Order of two Bloch levels at M in a hexagonal lattice with space group P6₃/mmc

A particle in the infinite continuum has H = −∇² + V, with

V = −C₁ − 0.6 C₂
C₁ = [sin x − sin y − sin(x − y)] sin z
C₂ = cos(2x − y) + cos(x − 2y) + cos(x + y)

The coordinates are the phases bᵢ·r of the cell's reciprocal basis, so ∇² = ∂x² + ∂x∂y + ∂y² + 0.5∂z², with energies in units of ħ²b₁²/2m. Reciprocal vectors G = (h, j, l) have integer entries, and |G|² = h² + hj + j² + 0.5l².

At Bloch vector k = (1/2, 0, 0), sector A is even under (x, y, z) → (−x, −x + y, z + π), (x, y, −z + π) and (−x, −y, −z). Sector B is even under (x, y, −z + π) and (x, x − y, z), and odd under (−x, −x + y, z + π). Bound their lowest levels, E_A and E_B, and Δ = E_B − E_A.

Bounds and percentage ranges are rounded outwards (lower limits down, upper ones up). Percentages and bounds on Δ come from the printed numbers.

Term by term V ≥ −(1×3 + 0.6×3) = −4.8, and subdividing the cell proves V ≥ v = −4.4.

Sector A has symmetrized waves of kinetic energy 0.25, 0.75, 0.75, …, of which 15 are needed.

function | kinetic energy t | mean square
f₁ = cos(x/2) | 0.25 | 1/2
f₂ = sin(x/2) sin z | 0.75 | 1/4
f₃ = cos(x/2 − y) | 0.75 | 1/2
f₄ = cos(3x/2 − y) + cos(x/2 + y) | 1.75 | 1
f₅ = cos(3x/2) | 2.25 | 1/2
f₆ = sin(3x/2 − y) sin z + sin(x/2 + y) sin z | 2.25 | 1/2
f₇ = cos(x/2) cos 2z | 2.25 | 1/4
f₈ = sin(3x/2) sin z | 2.75 | 1/4
f₉ = cos(x/2 − y) cos 2z | 2.75 | 1/4
f₁₀ = cos(3x/2 − 2y) + cos(x/2 − 2y) | 3.25 | 1
f₁₁ = cos(3x/2 − y) cos 2z + cos(x/2 + y) cos 2z | 3.75 | 1/2
f₁₂ = sin(3x/2 − 2y) sin z − sin(x/2 − 2y) sin z | 3.75 | 1/2
f₁₃ = cos(3x/2) cos 2z | 4.25 | 1/4
f₁₄ = cos(5x/2 − y) + cos(3x/2 + y) | 4.75 | 1
f₁₅ = sin(5x/2 − y) sin z + sin(3x/2 + y) sin z | 5.25 | 1/2

C₁f₁ = (1/2) f₂ − (1/2) f₆ + (1/2) f₈
C₂f₁ = (1/2) f₄ + (1/2) f₁₀ + (1/2) f₁₄
Vf₁ = −0.5 f₂ − 0.3 f₄ + 0.5 f₆ − 0.5 f₈ − 0.3 f₁₀ − 0.3 f₁₄
C₁f₂ = (1/4) f₁ − (1/2) f₃ + (1/4) f₄ − (1/4) f₅ − (1/4) f₇ + (1/2) f₉ − (1/4) f₁₁ + (1/4) f₁₃
C₂f₂ = −(1/2) f₆ + (1/2) f₁₂ + (1/2) f₁₅
Vf₂ = −0.25 f₁ + 0.5 f₃ − 0.25 f₄ + 0.25 f₅ + 0.3 f₆ + 0.25 f₇ − 0.5 f₉ + 0.25 f₁₁ − 0.3 f₁₂ − 0.25 f₁₃ − 0.3 f₁₅

So f₁ has energy θ = 0.25, and squared couplings (after normalization) w₂ = 0.5²/2 = 0.125, w₄ = 0.3²×2 = 0.18, w₆ = 0.5² = 0.25, w₈ = 0.5²/2 = 0.125, w₁₀ = 0.3²×2 = 0.18 and w₁₄ = 0.3²×2 = 0.18. Orthogonal to f₁ and f₂, H ≥ t + v ≥ 0.75 − 4.4 = −3.65. So E = −3.79 is a lower bound if the Schur complement of H − E on f₁ and f₂ is nonnegative. Each other function lowers that by at most the product of its couplings over t + v − E, which leaves 1/2 × [[a, b], [b, c]], with
a = 4.04 − 0.18/1.14 − 0.25/1.64 − 0.125/2.14 − 0.18/2.64 − 0.18/4.14 ≥ 3.559
c = 2.27 − 0.25/0.14 − 0.125/1.14 − 0.18375/1.64 − 0.125/2.14 − 0.1525/3.14 − 0.03125/3.64 − 0.09/4.64 ≥ 0.127
|b| = |−0.25 − 0.15/1.14 − 0.15/1.64| ≤ 0.474
As a > 0 and ac ≥ b², E_A ≥ −3.79. From above, f₁ + u f₂ has energy (0.25 − 0.5 u + 0.375 u²)/(1 + 0.5 u²), and u = 0.73 gives E_A ≤ 0.07.

Sector B starts at t = 0.25, 0.75, 1.25, …, of which 13 are needed.

function | t | mean square
g₁ = sin(x/2) | 0.25 | 1/2
g₂ = cos(x/2) sin z | 0.75 | 1/4
g₃ = cos(x/2 − y) sin z | 1.25 | 1/4
g₄ = sin(3x/2 − y) + sin(x/2 + y) | 1.75 | 1
g₅ = cos(3x/2 − y) sin z + cos(x/2 + y) sin z | 2.25 | 1/2
g₆ = sin(x/2) cos 2z | 2.25 | 1/4
g₇ = cos(3x/2) sin z | 2.75 | 1/4
g₈ = sin(3x/2 − 2y) − sin(x/2 − 2y) | 3.25 | 1
g₉ = sin(3x/2 − y) cos 2z + sin(x/2 + y) cos 2z | 3.75 | 1/2
g₁₀ = sin(5x/2 − y) + sin(3x/2 + y) | 4.75 | 1
g₁₁ = sin(3x/2 − 2y) cos 2z − sin(x/2 − 2y) cos 2z | 5.25 | 1/2
g₁₂ = cos(5x/2 − 2y) sin z + cos(x/2 + 2y) sin z | 5.75 | 1/2
g₁₃ = cos(3x/2 − 3y) sin z | 7.25 | 1/4

C₁g₁ = (1/2) g₂ − g₃ + (1/2) g₅ − (1/2) g₇
C₂g₁ = −(1/2) g₄ + (1/2) g₈ + (1/2) g₁₀
Vg₁ = −0.5 g₂ + g₃ + 0.3 g₄ − 0.5 g₅ + 0.5 g₇ − 0.3 g₈ − 0.3 g₁₀
C₁g₃ = −(1/2) g₁ + (1/4) g₄ + (1/2) g₆ − (1/4) g₈ − (1/4) g₉ + (1/4) g₁₁
C₂g₃ = (1/2) g₃ + g₇ + (1/2) g₁₂ + (1/2) g₁₃
Vg₃ = 0.5 g₁ − 0.3 g₃ − 0.25 g₄ − 0.5 g₆ − 0.6 g₇ + 0.25 g₈ + 0.25 g₉ − 0.25 g₁₁ − 0.3 g₁₂ − 0.3 g₁₃

Here θ = 0.25, and w₂ = 0.5²/2 = 0.125, w₃ = 1²/2 = 0.5, w₄ = 0.3²×2 = 0.18, w₅ = 0.5² = 0.25, w₇ = 0.5²/2 = 0.125, w₈ = 0.3²×2 = 0.18 and w₁₀ = 0.3²×2 = 0.18. Keeping g₁ and g₃, with E = −3.7 below 0.75 − 4.4:
a = 3.95 − 0.125/0.05 − 0.18/1.05 − 0.25/1.55 − 0.125/2.05 − 0.18/2.55 − 0.18/4.05 ≥ 0.941
c = 2.325 − 0.125/1.05 − 0.125/1.55 − 0.18/2.05 − 0.125/2.55 − 0.0625/3.05 − 0.0625/4.55 − 0.09/5.05 − 0.045/6.55 ≥ 1.929
|b| = |0.5 + 0.15/1.05 + 0.15/2.05 + 0.15/2.55| ≤ 0.775
As a > 0 and ac ≥ b², E_B ≥ −3.7. From above, g₁ + u g₃ has energy (0.25 + u + 0.475 u²)/(1 + 0.5 u²), and u = −0.88 gives E_B ≤ −0.18.

So far −3.77 ≤ Δ ≤ 3.61, which leaves the order open. Now let P project on a sector's n functions of least kinetic energy, listed above or not. Ritz's upper bound ignores the rest. Schur's lower bound keeps the couplings to them, but lowers V to −4.4 among them. Aronszajn's lowers W = V + 4.4 ≥ 0 to WP(PWP)⁻¹PW, and also bounds the second level, which Temple's inequality needs.

sector | n | Ritz (upper) | Schur | Aronszajn | Temple | (upper − best lower)/splitting | time
A | 1 | 0.25 | −3.69 | −3.66 | no bound | 3.8×10⁴% | 5 ms
A | 3 | −0.23 | −2.94 | −2.71 | no bound | 2.4×10⁴% | 5 ms
A | 7 | −0.80 | −2.06 | −1.84 | no bound | 1.0×10⁴% | 5 ms
A | 18 | −1.149 | −1.258 | −1.240 | −1.524 | 879% | 6 ms
A | 40 | −1.2042 | −1.2112 | −1.2106 | −1.2538 | 62% | 9 ms
A | 94 | −1.209198 | −1.209253 | −1.209250 | −1.210003 | 0.50% | 21 ms
A | 208 | −1.20924355 | −1.20924361 | −1.20924362 | −1.20924492 | 0.00058% | 83 ms
B | 1 | 0.25 | −3.70 | −3.66 | no bound | 3.8×10⁴% | 5 ms
B | 3 | −0.27 | −3.03 | −2.73 | no bound | 2.4×10⁴% | 5 ms
B | 7 | −0.71 | −2.34 | −1.99 | no bound | 1.2×10⁴% | 5 ms
B | 18 | −1.12 | −1.33 | −1.29 | −1.52 | 1643% | 6 ms
B | 40 | −1.2148 | −1.2216 | −1.2209 | −1.2496 | 59% | 9 ms
B | 91 | −1.219532 | −1.219603 | −1.219599 | −1.220268 | 0.65% | 20 ms
B | 207 | −1.21959043 | −1.21959048 | −1.21959048 | −1.21959130 | 0.00048% | 64 ms

Hence −0.01034693 ≤ Δ ≤ −0.01034682, and B is lower. Among all the levels at this k (uncertified), E_A is band 2 and E_B is band 1.

First-order perturbation theory gives Δ = 0, missing the splitting. Second order gives 0.25 − 0.125/0.5 − 0.18/1.5 − 0.25/2 − 0.125/2.5 − 0.18/3 − 0.18/4.5 ≈ −0.395 for A, which is provably too high, by 7869% to 7870% of |Δ|. For B it gives 0.25 − 0.125/0.5 − 0.5/1 − 0.18/1.5 − 0.25/2 − 0.125/2.5 − 0.18/3 − 0.18/4.5 ≈ −0.895, which is provably too high, by about 3137% of |Δ|.

Against E_B ≈ −1.220, at n = 7 the Ritz value, −0.711, is 0.509 too high and the Schur bound, −2.336, is 1.116 too low. The omitted part of the state has mean kinetic energy 3.8 and mean potential −1.5 (uncertified), where the bound assumes −4.4. Giving every omitted function the least of their kinetic energies, 2.75, makes the Schur bound −2.658, which multiplies its error by 1.3. Using the floor −4.8 instead makes the Schur bound −2.616, which multiplies its error by 1.3.